Lowest level of a polyomino of 18 squares with free and hard walls

· A B C · ·
· D E F G H
· I J K L ·
M N O P · ·
· Q R · · ·

In the union of these 18 unit squares, a particle has the energy ∫|∇ψ|² + ∮αψ², so that ∂ψ/∂n + αψ = 0 on the boundary. Here α = ∞ (hard, ψ = 0) along the bottom of QR; and α = 0 (free, or Neumann) on every other wall. Bound the lowest eigenvalue λ, in the continuum. Then bound the probabilities of some well-occupied squares.

Bounds, including those on probabilities, are rounded outwards (lower ones down, upper ones up). Gaps and the probabilities' ranges come from the printed bounds.

Along a straight run of squares, the energy per unit probability is at least the lowest level of an interval with the same length and end coefficients.

direction | runs | length | α at the ends | level ≥
along x | ABC | 3 | 0, 0 | 0
along x | DEFGH | 5 | 0, 0 | 0
along x | IJKL, MNOP | 4 | 0, 0 | 0
along x | QR | 2 | 0, 0 | 0
along y | ADINQ, BEJOR | 5 | 0, ∞ | 0.0986
along y | CFKP | 4 | 0, 0 | 0
along y | GL | 2 | 0, 0 | 0
along y | H, M | 1 | 0, 0 | 0

No square's two runs are cheaper than C's, so slicing gives only λ ≥ 0.

From above, try a piecewise bilinear ψ with these corner values:

 · 19 19 19 19  ·  ·
 · 18 18 19 19 20 20
 · 16 16 17 18 19 20
10 11 13 14 16 18  ·
10  8  7 10 14  ·  ·
 ·  0  0  0  ·  ·  ·

Summed over A to R, ∫|∇ψ|² = (6 + 4 + 0 + 24 + 30 + 16 + 12 + 4 + 106 + 60 + 52 + 28 + 24 + 132 + 178 + 112 + 340 + 456)/6 = 264 and ∫ψ² = (12324 + 12658 + 12996 + 10416 + 11040 + 11998 + 13002 + 14044 + 7108 + 8130 + 9532 + 11356 + 3432 + 3486 + 4444 + 6616 + 676 + 876)/36 = 8563/2. So λ ≤ 528/8563 ≤ 0.06167.

Hersch's method gives each shared edge its own number p, and adds p∫ψ² over that edge to the energy on one side and −p∫ψ² on the other, which changes nothing in total. Each square then separates into intervals with these Robin coefficients at their ends (α at walls), and λ is at least the lowest square's level. The table gives each interval's two coefficients and its ground state, with rounded constants and coordinates measured within the square, and adds up the exact levels, each rounded down.

square | x ends: ground state | y ends: ground state | level ≥
A | (0, −0.017): cosh(0.131x) | (0.074, 0): cos(0.269(1−y)) | −0.0171 + 0.0722 = 0.0551
B | (0.017, −0.021): cosh(0.0661x + 0.26) | (0.061, 0): cos(0.244(1−y)) | −0.0044 + 0.0597 = 0.0553
C | (0.021, 0): cos(0.144(1−x)) | (0.034, 0): cos(0.183(1−y)) | 0.0208 + 0.0336 = 0.0544
D | (0, −0.028): cosh(0.168x) | (0.173, −0.074): cos(0.289y − 0.54) | −0.0283 + 0.0834 = 0.0551
E | (0.028, −0.047): cosh(0.143x + 0.20) | (0.148, −0.061): cos(0.275y − 0.49) | −0.0205 + 0.0757 = 0.0552
F | (0.047, −0.044): sin(0.0305x + 0.58) | (0.092, −0.034): cos(0.232y − 0.38) | 0.0009 + 0.0538 = 0.0547
G | (0.044, −0.056): cosh(0.121x + 0.38) | (0.071, 0): cos(0.263(1−y)) | −0.0146 + 0.0693 = 0.0547
H | (0.056, 0): cos(0.234(1−x)) | (0, 0): 1 | 0.0549
I | (0, −0.063): cosh(0.254x) | (0.363, −0.173): cos(0.346y − 0.81) | −0.0644 + 0.1195 = 0.0551
J | (0.063, −0.086): cosh(0.169x + 0.39) | (0.276, −0.148): cos(0.289y − 0.76) | −0.0287 + 0.0835 = 0.0548
K | (0.086, −0.133): cosh(0.244x + 0.37) | (0.233, −0.092): cos(0.338y − 0.60) | −0.0594 + 0.1141 = 0.0547
L | (0.133, 0): cos(0.357(1−x)) | (0, −0.071): cosh(0.270y) | 0.1273 − 0.0728 = 0.0545
M | (0, 0.056): cos(0.234x) | (0, 0): 1 | 0.0549
N | (−0.056, −0.082): cosh(0.374x − 0.15) | (0.934, −0.363): sin(0.441y + 0.44) | −0.1398 + 0.1944 = 0.0546
O | (0.082, −0.343): cosh(0.562x + 0.15) | (1.024, −0.276): sin(0.609y + 0.54) | −0.3161 + 0.3706 = 0.0545
P | (0.343, 0): cos(0.554(1−x)) | (0, −0.233): cosh(0.502y) | 0.3071 − 0.2523 = 0.0548
Q | (0, −0.133): cosh(0.373x) | (∞, −0.934): sin(0.442y) | −0.1392 + 0.1954 = 0.0562
R | (0.133, 0): cos(0.357(1−x)) | (∞, −1.024): sinh(0.269y) | 0.1273 − 0.0724 = 0.0549

Hence λ ≥ 0.0544, set by C. Subdividing tightens this. Each row below uses the optimal p on its grid for the lower bound, and Rayleigh–Ritz with piecewise biquadratic functions for the upper one. Graded parts grow as 1:3:5:… from both ends.

parts per side | numbers p | functions | lower | upper | gap/upper | time
1 | 25 | 90 | 0.0549 | 0.0583 | 5.8% | 10 ms
2 equal | 122 | 324 | 0.0565 | 0.0579 | 2.4% | 20 ms
4 graded | 532 | 1224 | 0.05732 | 0.05770 | 0.66% | 60 ms
8 graded | 2216 | 4752 | 0.05756 | 0.05767 | 0.19% | 0.3 s
16 graded | 9040 | 18720 | 0.057635 | 0.057662 | 0.047% | 1.1 s

Add a potential ±v where the ground state has probability P. As a trial state it gives λ(±v) ≤ λ ± vP, so with λ ≤ 0.057662, Hersch's lower bounds on λ(+v) and λ(−v) confine P.

place | v | λ(+v) ≥ | λ(−v) ≥ | proved range of P | best trial state
H | 0.02 | 0.059449 | 0.055699 | 8.9% to 9.9% | 9.4%
G | 0.02 | 0.059315 | 0.055890 | 8.2% to 8.9% | 8.6%
C | 0.02 | 0.059282 | 0.055922 | 8.1% to 8.7% | 8.4%
B | 0.05 | 0.061575 | 0.053512 | 7.8% to 8.3% | 8.1%